Two-electron density-matrix bounds for thiazyl fluoride (FSN), (12e, 9o)

The model geometry is Cs, with these bond lengths in Å: N–S 1.45; S–F 1.67. Angle: F–S–N 116°. H is the Coulomb Hamiltonian of 12 electrons in the 9 natural orbitals of a ¹A′ CASSCF/cc-pVDZ solution, with 10 inner orbitals (9 a′, 1 a″) kept full. This finite model is defined by its integrals in double precision, and its lower bounds say nothing about the continuum.

Orbitals (Cs labels; main atomic weights):
1 (a″): F 2pπ
2 (a′): σ(S–F); F 2p 48%, N 2s 29%
3 (a′): nonbonding; N 2s 41%, S 3p 26%, F 2p 16%
4 (a′): σ(N–S); N 2p 60%, S 3p 35%
5 (a′): in-plane π(N–S); N 2p 69%, F 2p 11%
6 (a″): π(N–S); S 3p 53%, N 2p 42%
7 (a″): π*(N–S); N 2p 57%, S 3p 39%
8 (a′): mixed; S 3p 48%, N 2p 27%
9 (a′): σ*(N–S); S 3p 41%, N 2p 28%

The determinant Φ with occupations |222222000⟩ lies at −551.3113 hartree. E is H's lowest singlet eigenvalue, in millihartree (mEh) from there, and −E will be called the correlation energy. How closely does each positivity condition bound E, and what does it forbid?

Energy bounds are rounded outwards (lower ones down, upper ones up). The gaps and percentages that follow come from the printed numbers, and are rounded down where marked ≥.

⟨H⟩ is linear in the one- and two-electron density matrices (the moments), so its minimum under conditions that every state obeys is a lower bound, here certified in interval arithmetic. The minimizing moments are called the optimum. With annihilators a, occupations n = a†a and their total N, ⟨B†B⟩ ≥ 0 for any linear combination B of monomials aa (D), a†a† (Q) or a†a (G). For aaa (T1) or a†aa (T2), the three-electron terms cancel in ⟨B†B + BB†⟩ ≥ 0. The moments are spin-invariant, and obey the sum rules ⟨X(N − 12)⟩ = ⟨XS_z⟩ = 0 for X = 1 or a†a. So the 12 electrons form 21 singlet and 45 triplet pairs, and the 6 holes 6 and 9. The 918 distinct moments fill blocks of these sizes.
operators | A′ | A″
D, Q, spin 0 | 27 | 18
D, Q, spin 1 | 18 | 18
G, spin 0 | 45 | 36
G, spin 1 | 45 | 36
T1, spin 1/2 | 124 | 116
T1, spin 3/2 | 38 | 46
T2, spin 1/2 | 378 | 351
T2, spin 3/2 | 162 | 162

H couples Φ by V = 146 mEh to a function with occupations |222220200⟩ that lies Δ = 683 above it, so those two alone reach about Δ/2 − √(V² + Δ²/4) = −30. Full CI (1,292 ¹A′ functions) gives a state Ψ with the leading weights |222222000⟩ 0.916, |222220200⟩ 0.019, |222211110⟩ 0.018, |222202020⟩ 0.011, |222121101⟩ 0.0087, |222112011⟩ 0.0068 and occupations 1.997, 1.992, 1.990, 1.973, 1.943, 1.928, 0.083, 0.065, 0.028. Ψ proves E ≤ −133.053 and is numerically exact, so a lower bound's gap to that is its own slack. Among cheaper upper bounds, CISD (102 functions) gives −121.2, CISDT (394 functions) gives −124.2 and CISDTQ (879 functions) gives −132.74.

In the ladder, Pauli caps each spin orbital at one electron. An eigenvalue is the least value of a condition's mean square over B with coefficients of norm 1, and the last column has those below −10⁻⁵ of the next two conditions, at each optimum.
conditions | E ≥ | gap | gap over −E | seconds | eigenvalues
D | −13893 | 13759.947 | 10342% | 0.3 | Q −5.0, G −30
D+Pauli | −9763 | 9629.947 | 7238% | 0.3 | Q −1.0, G −8.9
DQ | −777 | 643.947 | 484% | 0.4 | G −1.3, T1 −0.31
DG | −177.7 | 44.647 | 34% | 0.4 | Q −0.090, T1 −0.075
DQG | −142.49 | 9.437 | 7.1% | 0.5 | T1 −0.0056, T2 −0.0091
DQG+T1 | −140.33 | 7.277 | 5.5% | 1.2 | T2 −0.0049
DQG+T2 | −133.846 | 0.793 | 0.60% | 11 | –
DQG+T1+T2 | −133.846 | 0.793 | 0.60% | 12 | –

D alone lets orbital 1 [F 2pπ] hold 5.74 electrons, and Pauli closes 30% of the D gap.

The D+Pauli optimum violates Q, for example on orbital 1 [F 2pπ]. For B = a†₁↑a†₁↓, B†B = (1−n₁↑)(1−n₁↓) = 1 − n₁↑ − n₁↓ + n₁↑n₁↓ has the rounded mean 0.000 in Ψ, but −0.959 in that optimum. In all, Q closes 93% of the D+Pauli gap. Imposing this inequality alone gives E ≥ −9182, or 6.5% of the gain from Q.

The DQ optimum violates G, for example on orbitals 4 [σ(N–S)], 5 [in-plane π(N–S)], 6 [π(N–S)], 7 [π*(N–S)], 8 [mixed] and 9 [σ*(N–S)]. Take B₁ = a†₇↓a₆↓, B₂ = a†₅↓a₈↓ and B₃ = a†₄↑a₉↑.
rounded mean of | Ψ | DQ
B₁†B₁ = n₆↓(1−n₇↓) = n₆↓ − n₆↓n₇↓ | 0.957 | 0.801
B₂†B₂ = (1−n₅↓)n₈↓ = n₈↓ − n₅↓n₈↓ | 0.026 | 0.171
B₃†B₃ = (1−n₄↑)n₉↑ = n₉↑ − n₄↑n₉↑ | 0.013 | 0.152
B₁†B₂ = a†₆↓a₇↓a†₅↓a₈↓ = −a†₅↓a†₆↓a₈↓a₇↓ | −0.050 | −0.364
B₁†B₃ = a†₆↓a₇↓a†₄↑a₉↑ = −a†₄↑a†₆↓a₉↑a₇↓ | 0.055 | 0.341
B₂†B₃ = a†₈↓a₅↓a†₄↑a₉↑ = −a†₄↑a†₈↓a₉↑a₅↓ | −0.012 | 0.012
For B = B₁ + B₂ − B₃, the last column gives ⟨B†B⟩ = 0.801 + 0.171 + 0.152 − 2×0.364 − 2×0.341 − 2×0.012 = −0.310, against 0.810 in Ψ. In all, G closes 99% of the DQ gap. Imposing this 3×3 block alone gives E ≥ −751, or 4.1% of the gain from G. All of G on these 6 orbitals gives E ≥ −220.3, or 88% of that gain.

The DG optimum violates Q, for example on orbitals 5 [in-plane π(N–S)] and 8 [mixed]. Take B₁ = a†₈↑a†₈↓ and B₂ = a†₅↑a†₅↓.
rounded mean of | Ψ | DG
B₁†B₁ = (1−n₈↑)(1−n₈↓) = 1 − n₈↑ − n₈↓ + n₈↑n₈↓ | 0.953 | 0.934
B₂†B₂ = (1−n₅↑)(1−n₅↓) = 1 − n₅↑ − n₅↓ + n₅↑n₅↓ | 0.014 | 0.008
B₁†B₂ = a₈↓a₈↑a†₅↑a†₅↓ = a†₅↑a†₅↓a₈↓a₈↑ | −0.109 | −0.145
In the last column the cross term's size exceeds the Cauchy–Schwarz limit √(0.934×0.008) = 0.086. For B = B₁ + 5B₂, ⟨B†B⟩ = 0.934 + 25×0.008 − 10×0.145 = −0.316, against 0.213 in Ψ. In all, Q closes 79% of the DG gap. Imposing this 2×2 block alone gains next to nothing. All of Q on these 2 orbitals gives E ≥ −177.5, or 0.6% of the gain from Q.

The DQG optimum violates T1, for example on orbitals 4 [σ(N–S)], 5 [in-plane π(N–S)] and 9 [σ*(N–S)]. For B = a₉↑a₅↑a₄↑ (braces are anticommutators), {B†, B} = n₄↑n₅↑n₉↑ + (1−n₄↑)(1−n₅↑)(1−n₉↑) = 1 − n₄↑ − n₅↑ − n₉↑ + n₄↑n₅↑ + n₄↑n₉↑ + n₅↑n₉↑ has the mean 0.0009 in Ψ, but −0.0007 in that optimum. In all, T1 closes 23% of the DQG gap. Imposing this inequality alone gains next to nothing. All of T1 on these 3 orbitals gives E ≥ −142.46, or 1.4% of the gain from T1.

The DQG optimum violates T2, for example on orbitals 4 [σ(N–S)], 7 [π*(N–S)] and 9 [σ*(N–S)]. For B = a†₇↓a₉↑a₄↑, {B†, B} = n₄↑(1−n₇↓)n₉↑ + (1−n₄↑)n₇↓(1−n₉↑) = n₇↓ − n₄↑n₇↓ + n₄↑n₉↑ − n₇↓n₉↑ has the mean 0.0014 in Ψ, but −0.0007 in that optimum. In all, T2 closes 92% of the DQG gap. Imposing this inequality alone gains next to nothing. All of T2 on these 3 orbitals gives E ≥ −142.45, or 0.5% of the gain from T2.

The DQG+T1 optimum violates T2, for example on orbitals 4 [σ(N–S)], 5 [in-plane π(N–S)], 6 [π(N–S)] and 8 [mixed]. Take B₁ = a†₆↓a₆↑a₅↑, B₂ = a†₄↓a₅↑a₄↑ and B₃ = a†₈↓a₈↑a₅↑.
rounded mean of | Ψ | DQG+T1
{B₁†, B₁} = n₅↑n₆↑(1−n₆↓) + (1−n₅↑)(1−n₆↑)n₆↓ = n₆↓ + n₅↑n₆↑ − n₅↑n₆↓ − n₆↑n₆↓ | 0.0099 | 0.0079
{B₂†, B₂} = n₄↑(1−n₄↓)n₅↑ + (1−n₄↑)n₄↓(1−n₅↑) | 0.0077 | 0.0079
{B₃†, B₃} = n₅↑n₈↑(1−n₈↓) + (1−n₅↑)(1−n₈↑)n₈↓ | 0.0036 | 0.0025
{B₁†, B₂} = −[n₅↑ + (1−n₅↑)]a†₄↓a†₆↑a₆↓a₄↑ = −a†₄↓a†₆↑a₆↓a₄↑ | 0.0017 | 0.0021
{B₁†, B₃} = [n₅↑ + (1−n₅↑)]a†₆↑a†₈↓a₈↑a₆↓ = a†₆↑a†₈↓a₈↑a₆↓ | 0.0029 | 0.0047
{B₂†, B₃} = −[n₅↑ + (1−n₅↑)]a†₄↑a†₈↓a₈↑a₄↓ = −a†₄↑a†₈↓a₈↑a₄↓ | −0.0010 | −0.0020
For B = B₁ − B₂ − 2B₃, the last column gives ⟨B†B + BB†⟩ = 0.0079 + 0.0079 + 4×0.0025 − 2×0.0021 − 4×0.0047 − 4×0.0020 = −0.0052, against 0.0130 in Ψ. In all, T2 closes 89% of the DQG+T1 gap. Imposing this 3×3 block alone gives E ≥ −140.26, or 1.1% of the gain from T2. All of T2 on these 4 orbitals gives E ≥ −140.25, or 1.2% of that gain.

The optima's moments, here and above, are uncertified. In this selection, n with no arrow counts both spins, and S is an orbital's spin.
rounded mean of | Ψ | DQG+T1+T2 | DQG+T1 | DQG | DQ
n₁ | 1.997 | 1.997 | 1.995 | 1.996 | 1.975
n₂ | 1.992 | 1.992 | 1.990 | 1.989 | 1.986
n₃ | 1.990 | 1.990 | 1.988 | 1.988 | 1.969
n₄ | 1.973 | 1.972 | 1.969 | 1.969 | 1.696
n₅ | 1.943 | 1.942 | 1.935 | 1.935 | 1.658
n₆ | 1.928 | 1.927 | 1.922 | 1.918 | 1.657
n₇ | 0.083 | 0.085 | 0.099 | 0.103 | 0.398
n₈ | 0.065 | 0.066 | 0.070 | 0.071 | 0.350
n₉ | 0.028 | 0.029 | 0.032 | 0.033 | 0.310
a†₇↑a†₇↓a₆↓a₆↑ | −0.138 | −0.138 | −0.148 | −0.153 | −0.347
a†₈↑a†₈↓a₅↓a₅↑ | −0.109 | −0.110 | −0.116 | −0.116 | −0.350
a†₉↑a†₉↓a₄↓a₄↑ | −0.063 | −0.063 | −0.069 | −0.073 | −0.328
S₆·S₇ | −0.018 | −0.018 | −0.018 | −0.016 | −0.019
S₅·S₈ | −0.017 | −0.017 | −0.018 | −0.017 | −0.020

So −133.846 ≤ E ≤ −133.053. CISD provably holds at least 121.2/142.49 ≥ 85.0% of the correlation energy by DQG, and 121.2/133.846 ≥ 90.5% by DQG+T1+T2.